Bounds on the magnetization curve of the spin-1 Heisenberg antiferromagnet on the diamond lattice

Spins 1 sit on the infinite diamond lattice. Its 3D cell has two sites (A1, A2), and A2(1,0,0) is A2 shifted by (1,0,0) cells. Each cell's four bonds are equivalent, with J = 1: A1–A2, A1–A2(1,0,0), A1–A2(0,1,0), A1–A2(0,0,−1).
H = Σ J Sᵢ·Sⱼ − h Σ Sᶻᵢ counts each bond once, with ħ = 1. Bound the ground-state energy per site e at every h ≥ 0, and the field h* at which all spins become polarized.

Decimal bounds and ranges are rounded outwards (lower ends down, upper ends up). Gaps come from the rounded bounds.

Let c be the mean of ⟨S·S⟩ over the bonds, and m that of ⟨Sᶻ⟩. Then e = 2c − hm. A piece with total spin T has Tᶻ ≤ T, so any rising line under its levels, plotted against T, is an operator inequality in Tᶻ. Averaged over the piece's symmetry copies, it holds for these means in any state. S₁, S₂, … are a piece's spins as listed, and a sum of spins shares its letter with its quantum number.

The bond A1–A2 has levels −2, −1, 1 at T = 0, 1, 2, so c ≥ max[−2, 2m − 2, 4m − 3].
(a) On the four-arm star {A1, A2, A2(1,0,0), A2(0,1,0), A2(0,0,−1)}, K = S₂+S₃+S₄+S₅ and T = S₁+K give S₁·K = (1/2)T(T+1) − (1/2)K(K+1) − 1. Its lowest level for each T is −2, −3, −4, −5, −1, 4 at T = 0, 1, 2, 3, 4, 5, and Tᶻ averages to 5m. So
  4c ≥ max[−5, 20m − 17, 25m − 21].

Minimizing e under these, with c ≤ 1 and |m| ≤ 1, gives a broken line:
h | optimal c | optimal m | e ≥
0 to 4 | −5/4 | 3/8 | −5/2 − (3/8)h
4 to 8 | −1 | 1/2 | −2 − (1/2)h
above 8 | 1 | 1 | 2 − h
As e is concave in h, and its slope is at least −1, only the corners need proof, each by a positive combination of the inequalities:
  h = 0: e = 2c ≥ −5/2
  h = 4: e = 2(c − 2m) ≥ −4
  h = 8: e = 2(c − 4m) ≥ −6

Trial states give upper bounds. In the cone state the spins have azimuth 0° at A1, 180° at A2 in every cell, and one polar angle θ. So e ≤ −2 sin²θ + 2 cos²θ − h cos θ, which is least at cos θ = (1/8)h, up to 1.
State 1 has A1 down and the rest up: c = −1 and m = 0, so e ≤ −2.
State 2 has all spins up: c = 1 and m = 1, so e ≤ 2 − h.

The pieces are added one at a time below. Gaps are relative to 2.000, the size of the trial energy at h = 0. The last column is what the inequalities allow once e is at most the trial energy, before that is rounded.
h | e ≥ from bonds | with (a) | e ≤ | gap | m over its saturated value
0 | −4.000 | −2.500 | −2.000 (state 1) | 25% | ≤ 0.50
2 | −4.000 | −3.250 | −2.250 (cone) | 50% | ≤ 0.63
4 | −4.000 | −4.000 | −3.000 (cone) | 50% | 0.12 to 0.75
6 | −5.000 | −5.000 | −4.250 (cone) | 38% | 0.29 to 0.88

Above h = 8 the lower bound equals the polarized state's energy, so h* ≤ 8. The cone is lower than that state up to h = 8. So h* = 8 exactly.